Bounds on the magnetization of the Hubbard model on a chain with triangles, four-rings and three sites per cell at n = 3/2

Spin-½ electrons move on an infinite one-dimensional lattice with sites A, B and C in each cell. Each cell's bonds, with the far end's cell offset in brackets, are of four types:
  α: A–B
  β: A–C, C–A(1)
  γ: A–A(1)
  δ: B–B(1)
Coordination numbers are 5 for A, 3 for B, and 2 for C.

  H = −Σ_bonds t T_ij + Σ_sites U d_i,

with T_ij = Σ_σ (c†_iσ c_jσ + h.c.), n_i = n_i↑ + n_i↓ and d_i = n_i↑ n_i↓. Here t = 1 and U = 4. There are n = 3/2 electrons per site, or 9/2 per cell. Let m be twice the total Sᶻ per site, and e(m) the lowest energy per site at that m. How large can m be in a ground state, with and without a field term −b m?

Bounds are rounded outwards (lower ones down, upper ones up), and the lines' intercepts down. Percentages come from the printed numbers, and the percentage of saturation is rounded up.

Lower bounds come from Anderson's argument. In a symmetry-averaged state equivalent terms have equal means, so one cell of H − μ Σ n_i − 2bSᶻ has the same mean as any cluster operator h with the same total coefficient for each type of term. That mean is at least the lowest level of h over all particle numbers, or the sum of these if several clusters share h. The coefficients are optimized on the sites A0 B0 C0 A1 (I) and A0 B0 A1 B1 (II), and then on A0 B0 C0 A1 B1 C1 A2, there with T_ij and S_i·S_j allowed on further pairs (S_i the spin at i), in 4 s a point. Sites are named by position, so B1 is site B of cell 1. Upper bounds are from matrix-product states of bond dimension up to 56. The gap between the two is given relative to the energy 0.921 that the lowest trial state gains over uncorrelated sites, filled at random so as to minimize just the on-site terms. These have energy 2.000.

At m = 1/18, with sites numbered from 1 as listed, the coefficients on four sites, at μ = 5.14 and b = 0, round to
  h on I = −0.14 T_12 − 1.02 T_13 − 0.98 T_34 − 0.89 T_14 + 1.01 d_1 + 0.11 d_4 + 0.26 d_2 + 4 d_3 − 1.78 n_1 − 0.92 n_4 − 0.3 n_2 − 5.14 n_3 + 0.01 Sᶻ_2.
  h on II = −0.86(T_12 + T_34)/2 − 0.11 T_13 − T_24 + 2.88(d_1 + d_3)/2 + 3.74(d_2 + d_4)/2 − 2.44(n_1 + n_3)/2 − 4.84(n_2 + n_4)/2 − 0.01(Sᶻ_2 + Sᶻ_4)/2.
With 0, 1, 2, … electrons the lowest levels are about 0.00, −5.72, −9.47, −10.51, −10.88, −11.096, −11.096, −11.078, −10.90 on I; 0.00, −3.51, −6.35, −7.64, −8.85, −9.335, −9.335, −8.77, −7.94 on II. The proved minima give e ≥ [−11.0961 − 9.3355 + 5.14 × 4.5]/3 ≥ 0.899. A separate certificate, not shown, has less rounded coefficients, and its own minima over all particle numbers give 0.900.

At m = 7/18, the coefficients on four sites, at μ = 5.65 and b = 0.62, round to
  h on I = −0.08 T_12 − 1.04 T_13 − 0.96 T_34 − 0.71 T_14 + 0.95 d_1 + 0.42 d_4 + 0.14 d_2 + 4 d_3 − 1.56 n_1 − 1.05 n_4 − 0.14 n_2 − 5.65 n_3 + 0.07 Sᶻ_1 + 0.11 Sᶻ_4 − 0.02 Sᶻ_2 − 1.24 Sᶻ_3.
  h on II = −0.92(T_12 + T_34)/2 − 0.29 T_13 − T_24 + 2.63(d_1 + d_3)/2 + 3.86(d_2 + d_4)/2 − 3.04(n_1 + n_3)/2 − 5.51(n_2 + n_4)/2 − 1.42(Sᶻ_1 + Sᶻ_3)/2 − 1.22(Sᶻ_2 + Sᶻ_4)/2.
The levels are about 0.00, −6.70, −10.01, −11.12, −11.44, −11.600, −11.599, −11.54, −11.29 on I; 0.00, −4.17, −7.06, −9.05, −10.84, −11.529, −11.531, −11.530, −10.61 on II. The proved minima give e ≥ [−11.6004 − 11.5311 + 5.65 × 4.5 + 0.62 × 7/6]/3 ≥ 1.005. A separate certificate with less rounded coefficients gives 1.006.

The table's other lower bounds, including all those on 7 sites, come from separate certificates that are not shown. Unless stated otherwise, what follows uses the better lower bound in each row. Full polarization is m = 1/2. Each certificate holds at every m, as a line of slope b below e(m).
m | lower bound, 4 sites | lower bound, 7 sites | upper bound | gap | the better bound's line
0 | 0.900 | 0.971 | 1.080 | 12% | 0.971
1/18 | 0.900 | 0.971 | 1.080 | 12% | 0.971
1/6 | 0.905 | 0.971 | 1.079 | 12% | 0.97 + 0.001m
5/18 | 0.944 | 1.003 | 1.113 | 12% | 0.852 + 0.542m
1/3 | 0.973 | 1.033 | 1.134 | 11% | 0.842 + 0.571m
7/18 | 1.006 | 1.066 | 1.163 | 11% | 0.835 + 0.593m
1/2 | 1.080 | 1.140 | 1.238 | 11% | –
At full polarization any large enough b will do, so no line is listed.

Without a field, no line may lie above a trial energy at the ground state's m. Here the state with m = 1/6 reaches 1.079, so m ≤ (1.079 − 0.835)/0.593 ≤ 0.42. That is 84% of saturation at most. By convexity and spin reversal e(0) is the minimum, so full polarization costs at least 1.140 − 1.079 = 0.061 and at most 1.238 − 0.971 = 0.267 per site. To beat the state with m = 1/6, saturation needs b ≥ (1.140 − 1.079)/(1/3) ≥ 0.183.

In a field, m minimizes e − bm. A line a + sm and a trial value Φ of e − bm then require a + (s − b)m ≤ Φ.
  At b = 0.12 the state with m = 1/6 reaches 1.059, so m ≤ (1.059 − 0.835)/(0.593 − 0.12) ≤ 0.48.
  At b = 0.24, 0.36 or 0.48 the table's lines give no useful limit on m.

Convexity also brackets the field that holds a given m between chords (lower limits under 0.01 are left out):
  m = 1/18: b ≤ (1.163 − 0.971)/(1/3) ≤ 0.58
  m = 1/6: b ≤ (1.238 − 0.971)/(1/3) ≤ 0.81
  m = 5/18: b ≤ (1.238 − 1.003)/(2/9) ≤ 1.06
  m = 1/3: b ≤ (1.238 − 1.033)/(1/6) ≤ 1.23
  m = 7/18: b ≤ (1.238 − 1.066)/(1/9) ≤ 1.55